A Delsarte–Yudin test of the mirrors of the reflection group G(3, 3, 5) as a ground state of exp(−2r²) on ℂP⁴

N = 30 pure states of a system with 5 levels act as classical particles. Unit vectors x and y have the distance r = √(1 − |⟨x,y⟩|²). The energy E sums exp(−2r²) over all 435 pairs, and E₀ is its minimum. The candidate is the states (|i⟩ − ω|j⟩)/√2 with i < j and ω³ = 1.

Bounds are rounded outwards (lower ones down, upper ones up). Unlike other decimals, differences from a bound (also as percentages) use its printed value.

On the same two levels, the other phases give |1 + ω|²/4 = 1/4, 1/4. The 18 states that share one level give 1/4, and the rest are orthogonal.

With t = |⟨x,y⟩|², a pair has f(t) = exp(2t − 2). The zonal polynomials of ℂP⁴ are P₁ = (5t − 1)/4, P₂ = (21t² − 12t + 1)/10, P₃ = (84t³ − 84t² + 21t − 1)/20, … Decimals are calculated from unrounded values, and then rounded.
t | partners n | f | P₁ | P₂ | P₃
0 | 9 | 0.135335 | −1/4 | 1/10 | −1/20
1/4 | 20 | 0.22313 | 1/16 | −11/160 | 1/64
So E/N = ½ Σ n f = 2.84031. The candidate's structure factors S_k = 1 + Σ n P_k are S₁ = 0, S₂ = 21/40, S₃ = 69/80, so it's a 1-design. Any configuration's S_k are sums of squares, and for h = Σ c_k P_k,
2E/N = 30c₀ − h(1) + Σ n (f − h) + Σ_(k≥1) c_k S_k.
A bound needs h ≤ f and c₁, c₂, … ≥ 0.

Interpolating f at its own 0, 1/4, 1/4 gives Newton coefficients 0.135335, 0.35118, 0.380323, and h = 0.21191 + 0.378741 P₁ + 0.181106 P₂. It proves E₀/N ≥ 2.7927, and misses the candidate by (c₂S₂)/2 ≈ 0.048.

In an ideal 2-design, the 29 partners would have Σt = 5, Σt² = 1. Radau quadrature puts them at 0 and the root of 5t − 1, with weights 4, 25. The divided differences of f at 0, 1/5, 1/5 are
order 0: 0.135335, 0.201897, 0.201897
order 1: 0.332806, 0.403793
order 2: 0.354934
Newton's products expand as
t = 1/5 + (4/5) P₁
t(t − 1/5) = 2/75 + (52/175) P₁ + (10/21) P₂
So h = 0.211361 + 0.371711 P₁ + 0.169016 P₂. The slack f − h = t(t − 1/5)² f⁽³⁾(ξ)/6 is nonnegative, like every derivative of f. Hence E₀/N ≥ (30c₀ − h(1))/2 ≈ (30 × 0.211361 − 0.75209)/2, and
2.7943 ≤ E₀/N ≤ 2.8404.

These bounds differ by 0.0461, which is 17% of the 0.267 saved over random positions. Of the slack, 3.4% comes from t = 1/4 and 96.6% from S₂. The candidate is not a ground state: numerical descent reaches a verified E/N ≤ 2.7944, which is below the candidate's E/N by 0.0459, or over 99% of the gap. So 2.7943 ≤ E₀/N ≤ 2.7944.

Lower degrees give 2.770 (degree 1, contacts at 0.172).